Onsager's bound for 80 ions in an anisotropic harmonic trap

80 classical point ions move in three dimensions: 40 of kind A (charge q = 1), 25 of kind B (charge q = 2) and 15 of kind C (charge q = 6). A pair at distance r has the energy qq′/r, and the trap gives each particle q(x² + y² + 9z²)/2. Enclose the lowest energy E₀.

Bounds are rounded outwards (lower ones down, upper ones up), and the balanced spring constants down. Gaps come from the printed bounds.

Onsager's idea is to smear each charge over a ball of radius a. By Newton's theorem that can only lower the repulsions, and it adds the self-energy 3q²/(5a). The result is a charged fluid, whose energy is convex in its density, so it can't lie below the fluid's equilibrium.

The fluid. A uniform ellipsoid with charge Q = 180 cancels the trap if its semi-axes have the product 3Q/11 = 540/11 and its depolarizing factors are 1/11, 1/11 and 9/11. The semi-axes X, Y, Z = 7.11939, 7.11939, 0.96854 balance spring constants of 0.99999, 0.99999, 8.99995, just below the true ones, which keeps the bound valid. Its energy is 0.9Q² R_F(X², Y², Z²) = 29160 × 0.2033588 ≈ 5929.943, with Carlson's elliptic integral.

Smearing also raises a particle's trap energy by (11/10)qa². The two costs are least at a³ = (3/11)q, when the ball has the fluid's density, and then total 0.9q²/a. The table uses the unrounded a.
kind | a | cost each | cost in all
A | 0.6485 | 1.38782 | 55.513
B | 0.8171 | 4.40605 | 110.151
C | 1.1784 | 27.49487 | 412.423
Subtracting 578.087 gives E₀ ≥ 5351.85.

The best of 300 numerical descents gives 5351.85 ≤ E₀ ≤ 5361.30. Smearing adds 35.04 to each of its second moments Σqx², which the table compares with the fluid's.
axis | fluid's edge | farthest particle | fluid's moment | crystal's | smeared crystal's
x | 7.12 | 6.49 | 1825 | 1772 | 1807
y | 7.12 | 6.43 | 1825 | 1769 | 1804
z | 0.97 | 0.61 | 33.77 | 3.616 | 38.66

Overlapping balls account for 5.4% of the gap (uncertified, from unrounded values): 27 AA pairs within 1.30, the closest at 1.00 (0.4%); 60 AB pairs within 1.47, the closest at 1.08 (1.4%); 35 AC pairs within 1.83, the closest at 1.53 (0.6%); 15 BB pairs within 1.63, the closest at 1.33 (0.6%); 34 BC pairs within 2.00, the closest at 1.68 (1.2%) and 23 CC pairs within 2.36, the closest at 2.03 (1.2%). The rest is the smeared crystal's energy above the fluid's. Relative to the correlation energy, 568.6, by which the crystal undercuts the 5929.943 of the fluid, the gap is 1.7%. Other shapes, each at its best size, do no better:
smearing | lower bound | gap
hollow spheres | 5322.9 | 6.8%
Gaussian clouds | 5332.2 | 5.1%
balls of one radius, 1.01 | 5324.0 | 6.6%

By the virial theorem the trap holds a third of E₀, so in any ground state its energy is between 1783.95 and 1787.10.